The first gap of a non-separable three-dimensional optical lattice, without searching the zone

An atom in the infinite continuum has H = −(∂x² + 2∂y² + 0.75∂z²) + V, of period 2π in each coordinate, with

V = −C₁ − C₂ − C₃ − 0.1 C₄
C₁ = cos x
C₂ = cos y
C₃ = cos z
C₄ = cos x cos 2y cos z

All quantities are dimensionless, and Eₙ(k) is the nth Bloch level. Bound Δ = min E₂(k) − max E₁(k).

Bounds are rounded outwards (lower ones down, upper ones up). Percentages and bounds on Δ come from the printed numbers.

First compare with separable potentials. For factors in [−1, 1], a product falls short of 1 by at most the sum of their shortfalls, and is at most the mean of their squares. Both bounds are exact at the origin:

−2 + cos x + cos 2y + cos z ≤ C₄ ≤ 1/2 + (1/6) cos 2x + (1/6) cos 4y + (1/6) cos 2z
V ≥ V₋ = −0.05 − cos x − (1/60) cos 2x − cos y − (1/60) cos 4y − cos z − (1/60) cos 2z
V ≤ V₊ = 0.2 − 1.1 cos x − cos y − 0.1 cos 2y − 1.1 cos z

Their bands are sums of one-dimensional bands, whose edges are periodic or antiperiodic levels. Leaving out the constants:

axis | V₋: band 1 starts above | V₋: band 2 starts above | V₊: band 1 ends below
x | −0.382 | 0.599 | −0.415
y | −0.228 | 0.929 | −0.067
z | −0.450 | 0.476 | −0.504

So E₁ ≤ 0.2 − 0.415 − 0.067 − 0.504 = −0.786 and, exciting along z, E₂ ≥ −0.05 − 0.382 − 0.228 + 0.476 = −0.184. That proves Δ ≥ 0.602.

Next put walls at x, y, z = ±π. Every Bloch state is allowed by free (Neumann) walls, and every state within hard (Dirichlet) walls obeys any Bloch condition. So at all k, E₂ is at least the second free level N₂, and E₁ at most the first hard level D₁. The box's states separate by parity. Term by term, V ≥ v = −(1×1 + 1×1 + 1×1 + 0.1×1) = −3.1.

The factor cosⁿ(x/2) vanishes on the walls, and has ⟨−∂x²⟩ = n²/(8n − 4) and ⟨cos hx⟩ = n!²/[(n − h)!(n + h)!]. The product with n = 2, 2 and 2 has kinetic energy 1/3 + 2/3 + 1/4, and ⟨C₁⟩ = 2/3, ⟨C₂⟩ = 2/3, ⟨C₃⟩ = 2/3 and ⟨C₄⟩ = 2/27. So D₁ ≤ −0.757.

N₂ is the least of the second all-even free level and the other parities' lowest ones.

In large bases of sines and cosines, Ritz's method and a Schur complement, with V ≥ −3.1 on the omitted functions, give:

walls | first function | its energy | lowest level | second level
free | 1 | 0 | [−1.055, −1.054] | [0.475, 0.476]
free | sin(z/2) | 0.6875 | [−0.13468, −0.13467] | –
free | sin(y/2) | 1 | [0.110, 0.111] | –
free | sin(x/2) | 0.75 | [−0.078, −0.077] | –
free | sin(y/2) sin(z/2) | 1.6875 | [1.021, 1.022] | –
free | sin(x/2) sin(z/2) | 1.4375 | [0.838, 0.839] | –
free | sin(x/2) sin(y/2) | 1.75 | [1.077, 1.078] | –
free | sin(x/2) sin(y/2) sin(z/2) | 2.4375 | [1.995, 1.996] | –
hard | cos(x/2) cos(y/2) cos(z/2) | −0.5625 | [−0.84161, −0.84160] | –

So N₂ ≥ −0.13468, from the sin(z/2) level, D₁ ≤ −0.84160, and Δ ≥ 0.70692. Conversely, E₂ ≤ −0.13467 at k = (0, 0, 1/2) and E₁ ≥ −0.84161 at (1/2, 1/2, 1/2), so Δ ≤ 0.70694. Reflected in the walls, a box's states are Bloch states, and here the walls lose nothing within the precision. Smaller bases, with at least one function for each level, fall short of that upper bound on Δ as follows.

kinetic energy up to | free functions | N₂ ≥ | D₁ ≤ | Δ ≥ | relative shortfall | time
1 | 11 | −2.16 | −0.56 | −1.60 | 326% | 0.6 s
2.5 | 28 | −0.95 | −0.68 | −0.27 | 138% | 0.3 s
5 | 65 | −0.144 | −0.828 | 0.684 | 3.2% | 79 ms
10 | 159 | −0.13483 | −0.84099 | 0.70616 | 0.11% | 88 ms
20 | 398 | −0.13468 | −0.84160 | 0.70692 | 0.0028% | 0.2 s

Moving one pair of walls to 0 and 2π gives N₂ ≥ −1.025 and D₁ ≤ 0.108 for x; N₂ ≥ −0.885 and D₁ ≤ 0.155 for y; N₂ ≥ −1.043 and D₁ ≤ 0.069 for z. Each of these fails to separate the bands.